Building the Kantorovich potential of five electrons on 12 sites of a face-centred cubic lattice

A finite lattice model has five electrons, at most one per site. With coordinates in units of 1/√2, the sites are A (0,1,0), B (1,1,1), C (0,2,1), D (0,1,2), E (2,1,2), F (1,2,2), G (0,3,2), H (0,0,3), J (2,0,3), K (1,1,3), L (0,2,3), M (2,2,3). The Coulomb pair energy 36/r is rounded to w = 36, 25, 21, 18, 16, 15, 14 at squared distances r² = 1, 2, 3, 4, 5, 6, 7. The mean occupations are ρ = A 0.4, B 0.5, C 0.3, D 0.4, E 0.5, F 0.3, G 0.2, H 0.6, J 0.7, K 0.4, L 0.3, M 0.4. A plan is a mixture of configurations (lists of occupied sites) with these means, and V is the least mean repulsion of any plan. No quantum state with these occupations has less.

The pair energies are
   B  C  D  E  F  G  H  J  K  L  M
A 36 36 25 18 21 18 16 14 16 16 14
B    36 36 36 36 21 21 21 25 21 21
C       36 21 36 36 18 15 21 25 18
D          25 36 25 36 21 36 36 21
E             36 18 21 36 36 21 36
F                36 21 21 36 36 36
G                   16 14 21 36 21
H                      25 36 25 18
J                         36 18 25
K                            36 36
L                               25

Given any potential u on the sites, call a configuration's repulsion minus its sum of u its net energy. If c is the lowest of the 792 net energies, averaging gives V ≥ c + Σ u_i ρ_i. Start from u = 0. The lowest configuration is AGHJM, so V ≥ c = 18 + 16 + 14 + 14 + 16 + 14 + 21 + 25 + 18 + 25 = 181.

If every lowest configuration has at most k electrons in a set S, but ρ(S) > k, raising u on S by δ gains δ(ρ(S) − k), until a fuller configuration ties. Each step scans many sets for an S with a large gain. It lists the configurations that are lowest, then one that ties with them soonest and its present net energy.
1. S = BCDEFK has ρ = 2.4 but gets none from AGHJM. AEGHJ has 1 there, at 196, so δ = 15. Now u = (0, 15, 15, 15, 15, 15, 0, 0, 0, 15, 0, 0), c = 181, V ≥ 217.
2. S = BDEFHJKL has ρ = 3.7 but gets at most 3 from AEGHJ, AEGHM, AGHJM. AEHJL has 4 there, at 210 − 15 = 195, so δ = 14. Now u = (0, 29, 15, 29, 29, 29, 0, 14, 14, 29, 14, 0), c = 139, V ≥ 226.8.
3. S = BDFKM has ρ = 2 but gets at most 1 from AEGHJ, AEHJL, BCHJL, CEHJL. BFHJL has 2 there, at 245 − 29 − 29 − 14 − 14 − 14 = 145, so δ = 6. Now u = (0, 35, 15, 35, 29, 35, 0, 14, 14, 35, 14, 6), c = 133, V ≥ 232.8.
4. S = DEFKM has ρ = 2 but gets at most 1 from BCHJL, BFHJL. ADEGJ has 2 there, at 214 − 35 − 29 − 14 = 136, so δ = 3. Now u = (0, 35, 15, 38, 32, 38, 0, 14, 14, 38, 14, 9), c = 130, V ≥ 235.8.
5. S = EHJKM has ρ = 2.6 but gets 2 from ADEGJ, ADEGK, BDGJM, BFHJL. AEFHJ has 3 there, at 229 − 32 − 38 − 14 − 14 = 131, so δ = 1. Now u = (0, 35, 15, 38, 33, 38, 0, 15, 15, 39, 14, 10), c = 128, V ≥ 236.4.
6. S = EJKLM has ρ = 2.3 but gets 2 from ADEGJ, ADEGK, AEFHJ, BCHJM, BDGJM, BFHJL, BGHJM. ADEJL has 3 there, at 230 − 38 − 33 − 15 − 14 = 130, so δ = 2. Now u = (0, 35, 15, 38, 35, 38, 0, 15, 17, 41, 16, 12), c = 124, V ≥ 237.
7. S = CEFKLM has ρ = 2.2 but gets at most 2 from ADEGJ, ADEGK, ADEJL, AEFHJ, BCHJM, BDGJM, BFHJL, BGHJM. AEFHL has 3 there, at 231 − 35 − 38 − 15 − 16 = 127, so δ = 3. Now u = (0, 35, 18, 38, 38, 41, 0, 15, 17, 44, 19, 15), c = 118, V ≥ 237.6.
8. S = DHJK has ρ = 2.1 but gets at most 2 from ADEGK, ADEJL, AEFHJ, AEFHL, BCHJM, BFHJL, CEHJL. ADFJK has 3 there, at 262 − 38 − 41 − 17 − 44 = 122, so δ = 4. Now u = (0, 35, 18, 42, 38, 41, 0, 19, 21, 48, 19, 15), c = 110, V ≥ 238.
9. S = BCDEFKLM has ρ = 3.1 but gets at most 3 from ADEGK, ADEJL, ADFJK, AEFHJ, BCHJM, BDGJK, BFHJL, CEHJL. BCEHK has 4 there, at 271 − 35 − 18 − 38 − 19 − 48 = 113, so δ = 3. Now u = (0, 38, 21, 45, 41, 44, 0, 19, 21, 51, 22, 18), c = 101, V ≥ 238.3.
10. S = EFM has ρ = 1.2 but gets at most 1 from ADEGK, ADEJL, ADFJK, BCEHK, BCHJM, BCJKL, BDGJK, BDJLM, BFHJL, CEHJL. ADEFJ has 2 there, at 253 − 45 − 41 − 44 − 21 = 102, so δ = 1. Now u = (0, 38, 21, 45, 42, 45, 0, 19, 21, 51, 22, 19), c = 100, V ≥ 238.5.

No set is short now, yet the lowest configurations still can't be mixed into ρ. Maximizing over all potentials at once, a linear program, gives u = (−1, 37, 19, 46, 45, 44, 0, 21, 25, 54, 21, 22), c = 94 and V ≥ 238.7. Its lowest configurations do yield a plan, which attains that bound:
probability | configuration | repulsion | sum of u
0.2 | BCHJM | 36 + 21 + 21 + 21 + 18 + 15 + 18 + 25 + 18 + 25 = 218 | 124
0.1 | ADEFJ | 25 + 18 + 21 + 14 + 25 + 36 + 21 + 36 + 36 + 21 = 253 | 159
0.1 | ADEGK | 25 + 18 + 18 + 16 + 25 + 25 + 36 + 18 + 36 + 21 = 238 | 144
0.1 | ADFJK | 25 + 21 + 14 + 16 + 36 + 21 + 36 + 21 + 36 + 36 = 262 | 168
0.1 | AEFHK | 18 + 21 + 16 + 16 + 36 + 21 + 36 + 21 + 36 + 36 = 257 | 163
0.1 | BDJLM | 36 + 21 + 21 + 21 + 21 + 36 + 21 + 18 + 25 + 25 = 245 | 151
0.1 | BEGHK | 36 + 21 + 21 + 25 + 18 + 21 + 36 + 16 + 21 + 36 = 251 | 157
0.1 | BHJLM | 21 + 21 + 21 + 21 + 25 + 25 + 18 + 18 + 25 + 25 = 220 | 126
0.1 | CEHJL | 21 + 18 + 15 + 25 + 21 + 36 + 21 + 25 + 25 + 18 = 225 | 131
Hence V = 0.2·218 + 0.1·253 + 0.1·238 + 0.1·262 + 0.1·257 + 0.1·245 + 0.1·251 + 0.1·220 + 0.1·225 = 238.7, which is 56.61 below the mean field, Σ_{i<j} w_ij ρ_i ρ_j = 295.31. Relative to that 56.61, the gap was 102% initially, 21% after step 2, 4.1% after step 5, 1.2% after step 8 and 0.35% after step 10.